Orientation of ⁷⁴Ge³²S in 30 kV/cm

Treat ⁷⁴Ge³²S as a rigid linear rotor with B = 5.5 GHz. A static field of 30 kV/cm acts on its dipole of 2.26 D (B3LYP/def2-TZVPPD). The coupling is 0.5034 GHz per D·kV/cm. In units of B, rounded, with constants dropped and nuclear spin ignored,

H = J² − 6.21 cos θ,

where θ is the angle between axis and field. The angular momentum J has projection M = 0 on the field. Bound the lowest energy E in this sector, and its ⟨cos θ⟩. All claims are about this model, not about experiment.

Bounds, including derived ones and the tabulated min U and max U, are rounded outwards (lower ones down, upper ones up). Slacks come from the printed numbers.

Put c = cos θ and write the state's θ dependence as f(c). Then H takes f to −(1 − c²)f″ + 2cf′ + (−6.21c)f. Dropping the derivatives gives E ≥ −6.21, from c = 1. The field-free state f = 1 has ⟨c⟩ = 0 and ⟨c²⟩ = 1/3, so E ≤ 0.000.

For f = exp(∫W dc) the local energy is

U = −6.21c + 2cW − (1 − c²)(W′ + W²),

and Barta's inequalities put E between its least and greatest values on [−1, 1]. The least is concave in W, so finding a good polynomial W is a convex problem.

W = 1.5 gives U = −2.25 − 3.21c + 2.25c², with minimum −3.395 at c = 0.71.

W = 1.827 − 0.345c gives U ≈ −2.99293 − 1.29537c + 2.1839c² − 1.26063c³ + 0.11903c⁴, with minima −3.2448 at c = 0.5 and −3.2460 at c = 1.

W = 1.9496 − 0.6057c + 0.155c² gives U ≈ −3.19524 − 0.259055c + 1.012592c² − 1.553978c³ + 0.947223c⁴ − 0.187767c⁵ + 0.024025c⁶, with minima −3.21765 at c = 0.22 and −3.21801 at c = 0.86.

In the table, Ritz's upper bound uses a polynomial f of one degree more than W. Degree 25 gives E ≤ −3.20953353, which is 3.21 below the field-free state's energy. Slack is the distance from min U up to that bound, relative to 3.21. The moments are those of the dual optimum, an uncertified distribution on the lowest points of U.

degree of W | min U | slack | max U | Ritz | ⟨c⟩ | ⟨c²⟩ | time
0 | −3.40 | 5.9% | 3.3 | −2.72 | 0.720 | 0.518 | 40 ms
1 | −3.246 | 1.1% | 1.9 | −3.172 | 0.713 | 0.570 | 50 ms
2 | −3.2181 | 0.27% | 0.8 | −3.2084 | 0.713 | 0.577 | 70 ms
3 | −3.2125 | 0.092% | 0.0 | −3.209519 | 0.713 | 0.578 | 90 ms
5 | −3.21001 | 0.015% | −1.2 | −3.20953353 | 0.713 | 0.579 | 200 ms
7 | −3.20964 | 0.0033% | −2.1 | −3.20953353 | 0.713 | 0.579 | 200 ms
10 | −3.209548 | 0.00045% | −2.90 | −3.20953353 | 0.713 | 0.579 | 500 ms

The state of degree 25 has ⟨c⟩ = 0.713 and ⟨c²⟩ = 0.579. Altogether −3.209548 ≤ E ≤ −3.20953353, or about −17.65 GHz for ⁷⁴Ge³²S. Barta's lower bound is closer than Ritz's upper one at degree 0 and 1. The constant W = 6.21/2 would make U flat, and the bound exact, if the cos²θ coupling were W² ≈ 9.64 in place of 0.

E is concave in the coupling x = 6.21 of cos θ, with slope −⟨cos θ⟩. Lower bounds on either side (each from its own W), with the Ritz bound at x (rounded up), therefore enclose the slope. W of degree 0 gives E ≥ −1.37 at x = 3.21 and E ≥ −5.64 at 9.21, so (−1.37 + 3.2)/3 ≤ ⟨cos θ⟩ ≤ (−3.2 + 5.64)/3, or 0.61 ≤ ⟨cos θ⟩ ≤ 0.82. W of degree 1 gives E ≥ −2.546 at x = 5.21 and E ≥ −3.97 at 7.21, so (−2.546 + 3.209)/1 ≤ ⟨cos θ⟩ ≤ (−3.209 + 3.97)/1, or 0.663 ≤ ⟨cos θ⟩ ≤ 0.761. W of degree 10 gives E ≥ −3.188154 at x = 6.18 and E ≥ −3.230963 at 6.24, so (−3.188154 + 3.209533)/0.03 ≤ ⟨cos θ⟩ ≤ (−3.209533 + 3.230963)/0.03, or 0.7126 ≤ ⟨cos θ⟩ ≤ 0.7144. The mean dipole of ⁷⁴Ge³²S along the field is between 1.6104 and 1.6146 D.

Gaps and ratios use the printed bounds unless stated. Intermediate decimals and uncertified values are each rounded from full precision. The final lower bound is the table's at degree 10.